Rydberg blockade on a 34-site patch of the honeycomb lattice, at detuning Δ = 0

34 atoms sit on a triangular grid of spacing 1 (dots are empty):
 1   .   2   3   .   4   5   .
   6   7   .   8   9   .  10  11
12   .  13  14   .  15  16   .
  17  18   .  19  20   .  21   .
 .   .  22  23   .  24  25   .
   .  26   .  27  28   .   .   .
 .   .  29  30   .  31   .   .
   .   .   .  32  33   .   .   .
 .   .   .  34   .   .   .   .
A radius of 1.9 blockades 111 pairs. No such pair may be doubly excited. In units of half the Rabi frequency, H = −Σ σˣᵢ − Δk on the allowed configurations, where k counts excited atoms and Δ = 0. Bound the lowest energy E₀.

Bounds, including those on Hψ/ψ, ⟨k⟩ and the cliques' levels, are rounded outwards (lower ones down, upper ones up). Widths come from the printed bounds.

Keeping the blockade only inside the cliques {1,6,7,12}, {2,3}, {4,8,9,15}, {5,10,11,16}, {13,17,18,22}, {14,19,20,23}, {21,25}, {24,27,28,31}, {26,29}, {30,32,33,34} enlarges the space, which can only lower the energy. Each clique is then a superatom whose drive grows as √size, with lowest level −√4 = −2 and −√2 > −1.415, so E₀ ≥ −7×2 − 3×1.415 = −18.245.

Off-diagonal elements are ≤ 0, so E₀ ≥ min Hψ/ψ for any ψ > 0 (Barta). The N(k) configurations with k excitations leave at most F(k) atoms free to be excited. Take ψ = 0.55ᵏ. Then Hψ/ψ (last column) is lowest for an excited set that leaves the most free:
k | N | such a set | its free atoms | F | −k/0.55 − 0.55F ≥
0 | 1 | {} | {1…34} | 34 | −18.7
1 | 34 | {1} | {2,3,4,5,8,9,10,11,13…34} | 30 | −18.32
2 | 450 | {1,2} | {4,5,9,10,11,14…34} | 26 | −17.94
3 | 3004 | {1,2,17} | {4,5,9,10,11,14,15,16,19,20,21,23…34} | 23 | −18.11
4 | 11,000 | {1,2,4,11} | {14,17…34} | 19 | −17.73
5 | 22,725 | {1,2,4,11,17} | {14,19,20,21,23…34} | 16 | −17.9
6 | 26,509 | {1,2,4,11,17,21} | {14,19,20,23,26…34} | 13 | −18.06
7 | 17,289 | {1,2,4,11,14,17,21} | {26…34} | 9 | −17.68
8 | 6264 | {1,2,4,11,14,17,21,26} | {27,28,31,32,33,34} | 6 | −17.85
9 | 1187 | {1,2,4,11,17,21,29,31,34} | {14,19,20,23} | 4 | −18.57
10 | 93 | {1,2,4,11,14,17,21,26,27,33} | {} | 0 | −18.19
So this ψ gives E₀ ≥ −18.70. From above, ψ = 0.45ᵏ weights the rows by N×0.2025ᵏ, mostly k = 0 (1.3%), k = 1 (8.6%), k = 2 (23.2%), k = 3 (31.3%), k = 4 (23.2%), k = 5 (9.7%) and k = 6 (2.3%). The unrounded weights give ⟨k⟩ ≥ 3.066, so E₀ ≤ −(2/0.45)⟨k⟩ ≤ −13.62.

Now let ψ be any function of k. Barta gives E₀ ≥ −17.91 if every ratio r(k) = ψ(k+1)/ψ(k) has F(k)r(k) ≤ 17.91 − k/r(k−1). Rounding each down:
  r(0) = 17.91/34 → 0.5267
  r(1) = (17.91 − 1/0.5267)/30 → 0.5337
  r(2) = (17.91 − 2/0.5337)/26 → 0.5447
  r(3) = (17.91 − 3/0.5447)/23 → 0.5392
  r(4) = (17.91 − 4/0.5392)/19 → 0.5521
  r(5) = (17.91 − 5/0.5521)/16 → 0.5533
  r(6) = (17.91 − 6/0.5533)/13 → 0.5435
  r(7) = (17.91 − 7/0.5435)/9 → 0.5589
  r(8) = (17.91 − 8/0.5589)/6 → 0.5993
  r(9) = (17.91 − 9/0.5993)/4 → 0.7231
and finally 17.91 − 10/0.7231 ≈ 4.1 ≥ 0. This is a tridiagonal eigenproblem with squared off-diagonals (k+1)F(k) = 34, 60, 78, 92, 95, 96, 91, 72, 54, 40. Rayleigh's upper bound replaces F(k) by its mean (k+1)N(k+1)/N(k), giving 34, 2²×450/34 ≈ 52.9, 3²×3004/450 ≈ 60.1, 4²×11000/3004 ≈ 58.6, 5²×22725/11000 ≈ 51.6, 6²×26509/22725 ≈ 42.0, 7²×17289/26509 ≈ 32.0, 8²×6264/17289 ≈ 23.2, 9²×1187/6264 ≈ 15.3, 10²×93/1187 ≈ 7.83.

Or each excited atom brings its own factor:
atoms | neighbours | factor | true occupation ≈
1, 11, 34 | 1: {6,7,12} | 0.6 | 0.29
2, 21, 29 | 2: {3,6,7,8,13} | 0.67 | 0.18
3, 25, 26 | 3: {2,7,8,9,14} | 0.64 | 0.15
4, 17, 31 | 4: {5,8,9,10,15} | 0.63 | 0.20
5, 12, 33 | 5: {4,9,10,11,16} | 0.56 | 0.08
6, 10, 32 | 6: {1,2,7,12,13,17} | 0.42 | 0.05
7, 16, 30 | 7: {1,2,3,6,12,13,14,18} | 0.38 | 0.03
8, 22, 24 | 8: {2,3,4,9,13,14,15,19} | 0.38 | 0.04
9, 18, 28 | 9: {3,4,5,8,14,15,16,20} | 0.48 | 0.06
13, 15, 27 | 13: {2,6,7,8,14,17,18,19,22} | 0.48 | 0.05
14, 20, 23 | 14: {3,7,8,9,13,18,19,20,23} | 0.47 | 0.07
19 | 19: {8,13,14,15,20,22,23,24,27} | 0.59 | 0.11
Of the 88,556 configurations, none is worse than the first of these three:
  {3,4,11,12,13,20,21,26,27,33} excited, none free: −2/0.64 − 1/0.63 − 1/0.6 − 2/0.56 − 2/0.48 − 1/0.47 − 1/0.67 ≥ −17.738
  none excited, all free: −3×0.6 − 3×0.67 − 3×0.64 − 3×0.63 − 3×0.56 − 3×0.42 − 6×0.38 − 6×0.48 − 3×0.47 − 0.59 ≥ −17.720
  {1,2,9,11,17,19,21,26,28,32} excited, none free: −2/0.6 − 2/0.67 − 2/0.48 − 1/0.63 − 1/0.59 − 1/0.64 − 1/0.42 ≥ −17.711
So E₀ ≥ −17.738, against −18.70 with one factor.

Barta's and Rayleigh's bounds, each optimized separately, with parameters counted after symmetry and widths relative to the 14.1578 that driving provably gains:
  ψ(k), from the two tridiagonal eigenvalues (10 parameters): [−17.9035, −13.6729], 30%
  a factor per excited atom (12 parameters, 0.3 s): [−17.7116, −14.0790], 26%
  × a function of k (21 parameters, 1 s): [−16.3319, −14.0942], 16%
  × a factor per free atom (32 parameters, 2 s): [−14.6247, −14.1520], 3.3%
  × pair factors at distance 2 in the blockade graph (87 parameters, 29 s): [−14.3536, −14.1550], 1.4%
  eigenvector (all 88,556 configurations, 0.5 s): [−14.1579, −14.1578]

Elsewhere ψ(k) gives [−7.07, −6.37] at Δ = −4, [−30.42, −23.94] at Δ = 2 and [−201.95, −200.39] at Δ = 20. For large Δ the ends approach −10Δ − 40/Δ and −10Δ − 7.83/Δ.